CO¹³⁺ at a bond length of 1, lowest δ state: finding a lower bound with a short, complete proof

An electron moves around two fixed nuclei on the z axis: A, of charge 8, at z = −0.5, and B, of charge 6, at z = 0.5. Its distances are a from A and b from B. E is the lowest level with angular momentum 2 about the z axis. In atomic units, without the constant Coulomb energy between A and B,
  H = −∇²/2 + V, with V = −8/a − 6/b.
A large variational calculation gives a computed E, which guides the searches but is not used in the proofs. The task is to prove a lower bound without a basis set, and to find an upper bound.

The configurations are |a − b| ≤ 1 ≤ a + b. Let c = (a² + b² − 1)/(2ab), the cosine of the angle between the directions to A and B. The lowest state is unique and has no nodes beyond those that its symmetry forces, so it is χ times a function of a and b, where χ = (x + iy)². As ∇²χ = 0, ∇²(χf) = χΔf, where Δf = ∇²f + 2∇χ·∇f/χ. Then
  |∇a|² = 1, |∇b|² = 1, ∇a·∇b = c, Δa = 6/a, Δb = 6/b.

The local energy of φ = χ exp(−S) is
  W = Hφ/φ = V + ΔS/2 − |∇S|²/2.
For any state ψ of this form, integration by parts gives ⟨ψ|H − W|ψ⟩ = ∫|∇ψ − ψ∇φ/φ|²/2 ≥ 0, so E ≥ inf W (Barta's inequality). Here S must be finite inside the region. It may have cusps, but no kink across a surface, which would add a delta function to W. To be checked by hand, the proof must be short, so allow at most 20 terms in the numerator of W minus a constant, as one fraction in a and b. Limits are for ε → 0⁺. Proved bounds are rounded outwards, the window comes from the printed bounds, and its percentage is rounded up.

A beam search adds simple terms to S one at a time, within that limit, with constants sized from the variational calculation. At each step it keeps up to three forms of S, judged by their gap to the computed E and the length of the numerator, and in all it tries about 12. The steps below retrace the winning form, and show in hindsight that all but the last fall short of the final bound. Each new term is compared with others that are picked afterwards, from those that do clearly worse, or from the best few of those that are too long for the search.

Start with S = αa + βb, for which
  W = (3α − 8)/a + 3(β − 2)/b − α²/2 − β²/2 − αβc.
A search over simple configurations finds a few that bound inf W from above.
  At a = 1.5, b = 0.5 (on the axis, on the side of B), W is W₁ = −α²/2 − αβ − β²/2 + 2α + 6β − 52/3.
  At a = 0.5, b = 1.5 (on the axis, on the side of A), W is W₂ = −α²/2 − αβ − β²/2 + 6α + 2β − 20.
So inf W ≤ W₁/2 + W₂/2 = −α²/2 − αβ − β²/2 + 4α + 4β − 56/3 = −32/3 − (α + β − 4)²/2. Whatever the coefficients, that is at most −10.6.

Some candidates for a term γf, with all the coefficients optimized (computed):
  f | terms in the numerator | best γ | inf W
  ln(1 + b²) | 18 | no gain (meaning under about 1% of what is left to gain)
  ab/(a + b) | 20 | 2.9 | −8.75
  (a − b)² | 15 | −0.31 | −8.43
  ln(0.3 + (a − b)²) | 28 | −0.27 | −8.98
The winning form has f = (a − b)², for which Δf = 28 − 12a/b − 12b/a − 4c, so that S = αa + βb + γ(a − b)².
The optimum has α ≈ 2.28, β ≈ 1.50 and γ ≈ −0.313. To leave room to round the coefficients, aim for E ≥ −8.44. No short proof of that is found, so settle for E ≥ −8.47. The best bound proved along the way is E ≥ −8.44, with S = 23a/10 + 3b/2 − 8(a − b)²/25, but its proof is not short enough to check by hand.

Round the coefficients to fractions one at a time, optimizing the rest again. Repeat with larger denominators, and keep the shortest proof found. With S = 67a/30 + 3b/2 − 3(a − b)²/10,
  ∂S/∂a = 67/30 − 3(a − b)/5
  ∂S/∂b = 3/2 + 3(a − b)/5
  ΔS = 67/(5a) + 9/b − 42/5 + 18a/(5b) + 18b/(5a) + 6c/5
Multiply W + 8.47 by D = 1800ab, which is positive, one part at a time:
  D(V + 8.47) = −10800a − 14400b + 15246ab
  DΔS/2 = −540 + 8100a + 12060b + 3780a² − 7560ab + 3780b²
  D|∇S|²/2 = ab(67 − 18a + 18b)² + 9(5 + 2a − 2b)(67 − 18a + 18b)(−1 + a² + b²) + 81ab(5 + 2a − 2b)²
    = −3015 − 396a + 396b + 3339a² + 5866ab + 3339b² + 396a³ − 1188a²b + 1188ab² − 396b³ − 324a⁴ + 1296a³b − 1944a²b² + 1296ab³ − 324b⁴
  N = D(W + 8.47) = 2475 − 2304a − 2736b + 441a² + 1820ab + 441b² − 396a³ + 1188a²b − 1188ab² + 396b³ + 324a⁴ − 1296a³b + 1944a²b² − 1296ab³ + 324b⁴
Put a = v + w and b = 1 − v + w, with 0 ≤ v ≤ 1 and w ≥ 0. Then
  N = 900 − 3598v − 2338w + 11590v² + 2702w² − 13536v³ + 5184v⁴
    Its terms come closest to cancelling near v = 1, w = 0.43, so try simple squares, including some that are small there, and choose among them by linear programming:
    = (1 − 4v)²(1 − v)²(708 + 25v)/2 + 50(3 − 7w)² + 60(1 − 2w)² + 3(1 − v)²(24 + v)/2 + 200v³(1 − v²) + 2w + 12w² + 10v³ + 20v⁴
In the final forms, every term is a product of squares and of factors that are nonnegative in the allowed ranges, so W ≥ −8.47 everywhere, and E ≥ −8.47.

For an upper bound, try ψ = χP exp(−S), with S = α(a + b) and P a polynomial. With the parameters optimized (computed), a constant polynomial gives −8.224.
For one more term in it, 13 candidates are tried. The best, and a few of those that do clearly worse, would give:
  ab: −8.227
  b²: −8.289
  b⁴: −8.226
Keep b².
The other 12 are tried for the next term, and are listed in the same way:
  a²: −8.294
  (a − b)²: −8.300
  ab: −8.289
Keep (a − b)².

Take S = 7(a + b)/3 and P = 2 + 2b² + (a − b)². By the variational principle E ≤ ⟨WP² + |∇P|²/2⟩/⟨P²⟩, where ⟨X⟩ is the mean of X with weight |χ|² exp(−2S). Here
  W = V + ΔS/2 − |∇S|²/2 = −1/a + 1/b − 49(1 + c)/9
  P² = 4 + 4a² − 8ab + 12b² + a⁴ − 4a³b + 10a²b² − 12ab³ + 9b⁴
  |∇P|²/2 = 4a²(1 − c) + 16ab(c − 1) + 4b²(5 − 3c)
Put a = 0.5(λ + μ) and b = 0.5(λ − μ). The volume element times |χ|² is proportional to (1 − μ²)²(λ² − 1)²(λ² − μ²), with μ from −1 to 1 and λ from 1 to ∞. Every integrand is then a polynomial times exp(−kλ), and the integrals Aₙ of λⁿ exp(−kλ) obey Aₙ = A₀ + nAₙ₋₁/k.
With the exact means, ⟨P²⟩ ≈ 20.431 and ⟨WP² + |∇P|²/2⟩ ≈ −169.55, which proves E ≤ −8.298.

Together, −8.47 ≤ E ≤ −8.298, a window of 0.172. The continuum for this symmetry starts at 0, so the state is bound, and the window is at most 2.1% of its binding energy.